The saturation field of the ionic Hubbard model on a chain with four-rings, pentagons and four sites per cell

Spin-½ electrons move on an infinite one-dimensional lattice with sites A, B, C and D in each cell. Each cell's bonds, with the far end's cell offset in brackets, are of four types:
  α: A–C, B–C
  β: A–D, B–D
  γ: C–D(1)
  δ: D–A(1), D–B(1)
Coordination numbers are 3 for A, B and C, and 5 for D.

  H = −Σ_bonds t T_ij + Σ_sites [U d_i + ε n_i],

with T_ij = Σ_σ (c†_iσ c_jσ + h.c.), n_i = n_i↑ + n_i↓ and d_i = n_i↑ n_i↓. Here t = 1 and U = 8; ε = −1 on A and B; ε = 1 on C and D. There is n = 1 electron per site. A field adds −ω times the total Sᶻ. What is the least ω = ω_c at which the state with all spins up is a ground state?

Bounds are rounded outwards (lower ones down, upper ones up), and Lanczos's values of Δ up. Percentages come from the printed bounds.

A lower bound on ω_c. The polarized state cannot hop, and is an eigenstate of H with energy 0 per site. If one flipped spin changes H by Δ, a dilute gas of them wins for ω < −Δ. Apply −S⁻_A − S⁻_B + 2 S⁻_D, summed over the cells R with phase exp(ikR) at k = 0. Lanczos's recursion from this state has the diagonal elements 0, 8, 8, 8, ≈7.4388 and squared couplings 14, 433/21, 71252/9093, ≈10.845. Numbers marked ≈ are rounded from exact fractions, which the later steps use. Two vectors give Δ = 4 − √(16 + 14) ≤ −1.4772, and further ones −1.8148, −1.8490 and −1.8541.
A larger basis has every configuration, up to translation, that H reaches in a few steps from a flip within one site. With 154 of them, the lowest Δ is about −1.857 at k = 0, −1.858 at π/6, −1.848 at π/3, −1.796 at π/2, −1.691 at 2π/3, −1.538 at 5π/6 and −1.426 at π. At k = π/6 the proved bounds are:
steps | configurations | ω_c is at least
1 | 18 | 1.5326
2 | 46 | 1.8355
3 | 70 | 1.8565
4 | 90 | 1.8582
6 | 134 | 1.8583
Going on to 262 configurations adds nothing at this precision.
The flip can also fall apart. A hole at k = 5π/12 changes H by at most −3.3095, and a distant down electron at k = 0 by at most 4.3543, which together prove nothing.

An upper bound. Spread the terms of one cell of H − ωSᶻ − μ Σ n_i over equivalent places in a cluster operator h, or in several (I, II, …). The whole is then a positive sum of symmetric copies of these, so if all spins up is lowest in each, it is an exact ground state. The table has the least ω for which this was proved, with each type of term's total shared equally and with the shares optimized. In equal sharing, each of several clusters counts once for every symmetric copy that it has per cell. The equivalent sites are A ~ B. Sites are named by position, so B1 is site B of cell 1.
row | sites | bonds | equal weights | optimized | excess over 1.8583 | seconds
(a) | A0 D0; A0 C0; D0 A1; C0 D1 | 1β; 1α; 1δ; 1γ | 4.752 | 4.275 | 130% | 0.2
(b) | A0 C0 D0; C0 D1 A2 | 1α 1β; 1γ 1δ | 4.131 | 3.637 | 96% | 0.2
(c) | A0 C0 D0 A1; C0 A1 B1 D1 | 1α 1β 1δ; 2β 1γ | 3.877 | 3.444 | 85% | 0.3
(d) | D0 A1 C1 D1; A0 B0 C0 D1 | 1α 1β 1δ; 2α 1γ | 5.094 | 3.011 | 62% | 0.3
(e) | A0 C0 D0 A1 D1 | 1α 2β 1γ 1δ | 3.495 | 2.695 | 45% | 0.3
(f) | D0 A1 C1 D1 D2 | 1α 1β 1γ 1δ | 3.262 | 2.852 | 53% | 0.3
(g) | C0 D0 A1 B1 C1 D1 | 2α 2β 1γ 2δ | 2.862 | 2.692 | 45% | 0.7
(h) | D0 A1 B1 C1 D1 D2 | 2α 2β 1γ 2δ | 3.055 | 2.654 | 43% | 0.7
(i) | A0 B0 C0 D0 A1 B1 D1 | 2α 4β 1γ 2δ | 3.088 | 2.306 | 24% | 2
(j) | D0 A1 B1 C1 D1 A2 D2 | 2α 3β 1γ 3δ | 2.622 | 2.309 | 24% | 2

Row (b), with sites numbered from 1 as listed, has bonds α 12, β 13 in I and γ 12, δ 23 in II. At ω = 3.64 and μ = 2.544, take
  h on I = −2 T_12 − 2 T_13 + 11.684 d_1 + 4.897 d_2 + 1.094 d_3 − 5.942 n_1 − 1.426 n_2 + 0.157 n_3 − 4.314 Sᶻ_1 − 2.245 Sᶻ_2 − 1.542 Sᶻ_3.
  h on II = −T_12 − 2 T_23 + 4.316 d_3 + 3.103 d_1 + 6.906 d_2 − 1.146 n_3 − 0.118 n_1 − 1.701 n_2 − 2.966 Sᶻ_3 − 1.395 Sᶻ_1 − 2.098 Sᶻ_2.
All spins up has −11.2615 and −6.1945. With Sᶻ lower by ½, 1, 3/2, … the lowest levels exceed that by about 0.001, 0.003, 0.95, 1.70, 6.16, 8.10 on I; 0.0007, 0.002, 0.63, 1.62, 4.29, 6.46 on II. So ω_c ≤ 3.64. The table's 3.637 has a separate certificate, not shown, with less rounded coefficients.

Row (c) has bonds α 12, β 13, δ 34 in I and β 24 34, γ 14 in II. At ω = 3.45 and μ = 3.076, take
  h on I = −2 T_12 − 1.7 T_13 − 2 T_34 + 10.069 d_1 + 5.65 d_4 + 2.258 d_2 + 6.35 d_3 − 5.227 n_1 − 2.611 n_4 + 0.325 n_2 − 1.444 n_3 − 3.782 Sᶻ_1 − 2.806 Sᶻ_4 − 2.184 Sᶻ_2 − 2.617 Sᶻ_3.
  h on II = −0.3(T_24 + T_34)/2 − T_14 + 0.281(d_2 + d_3)/2 + 5.742 d_1 + 1.65 d_4 − 0.314(n_2 + n_3)/2 − 2.401 n_1 − 0.632 n_4 − 0.312(Sᶻ_2 + Sᶻ_3)/2 − 1.266 Sᶻ_1 − 0.833 Sᶻ_4.
All spins up has −14.6515 and −4.5525. The levels exceed that by about 0.03, 0.004, 0.20, 0.94, 3.37, 5.34, 8.94, 11.39 on I; 0.02, 0.003, 0.05, 0.16, 0.31, 0.43, 2.05, 2.41 on II. So ω_c ≤ 3.45. The table's 3.444 has a separate certificate.

Row (e) has bonds α 12, β 13 45, γ 25, δ 34. At ω = 2.7 and μ = 3.093, take
  h = −2 T_12 − 0.986 T_13 − 1.014 T_45 − T_25 − 2 T_34 + 5.551 d_1 + 10.449 d_4 + 8 d_2 + 5.592 d_3 + 2.408 d_5 − 2.638 n_1 − 5.548 n_4 − 2.093 n_2 − 1.8 n_3 − 0.293 n_5 − 2.537 Sᶻ_1 − 2.863 Sᶻ_4 − 2.7 Sᶻ_2 − 1.743 Sᶻ_3 − 0.957 Sᶻ_5.
All spins up has −17.772. The levels exceed that by about 0.17, 0.003, 0.006, 0.34, 1.25, 1.55, 4.51, 5.89, 9.24, 10.80. So ω_c ≤ 2.7. The table's 2.695 has a separate certificate.

Row (h) has bonds α 24 34, β 25 35, γ 46, δ 12 13. At ω = 2.66 and μ = 3.568, take
  h = −2(T_24 + T_34)/2 − 2(T_25 + T_35)/2 − T_46 − 2(T_12 + T_13)/2 + 16(d_2 + d_3)/2 + 8 d_4 + 3.747 d_1 + 3.747 d_5 + 0.506 d_6 − 9.136(n_2 + n_3)/2 − 2.568 n_4 − 1.282 n_1 − 1.281 n_5 − 0.005 n_6 − 5.32(Sᶻ_2 + Sᶻ_3)/2 − 2.66 Sᶻ_4 − 1.035 Sᶻ_1 − 1.036 Sᶻ_5 − 0.589 Sᶻ_6.
All spins up has −19.592. The levels exceed that by about 0.001, 0.004, 0.05, 0.17, 0.76, 0.87, 2.73, 3.46, 5.76, 6.54, 9.59, 10.64. So ω_c ≤ 2.66. The table's 2.654 has a separate certificate.

Row (i) is best, and equal weights reach only 2.622. Result: 1.8583 ≤ ω_c ≤ 2.306. So no larger complex can lie more than 0.4477 per flip below the best of the trial states. The upper bound comes from row (i), by a separate certificate that is not shown.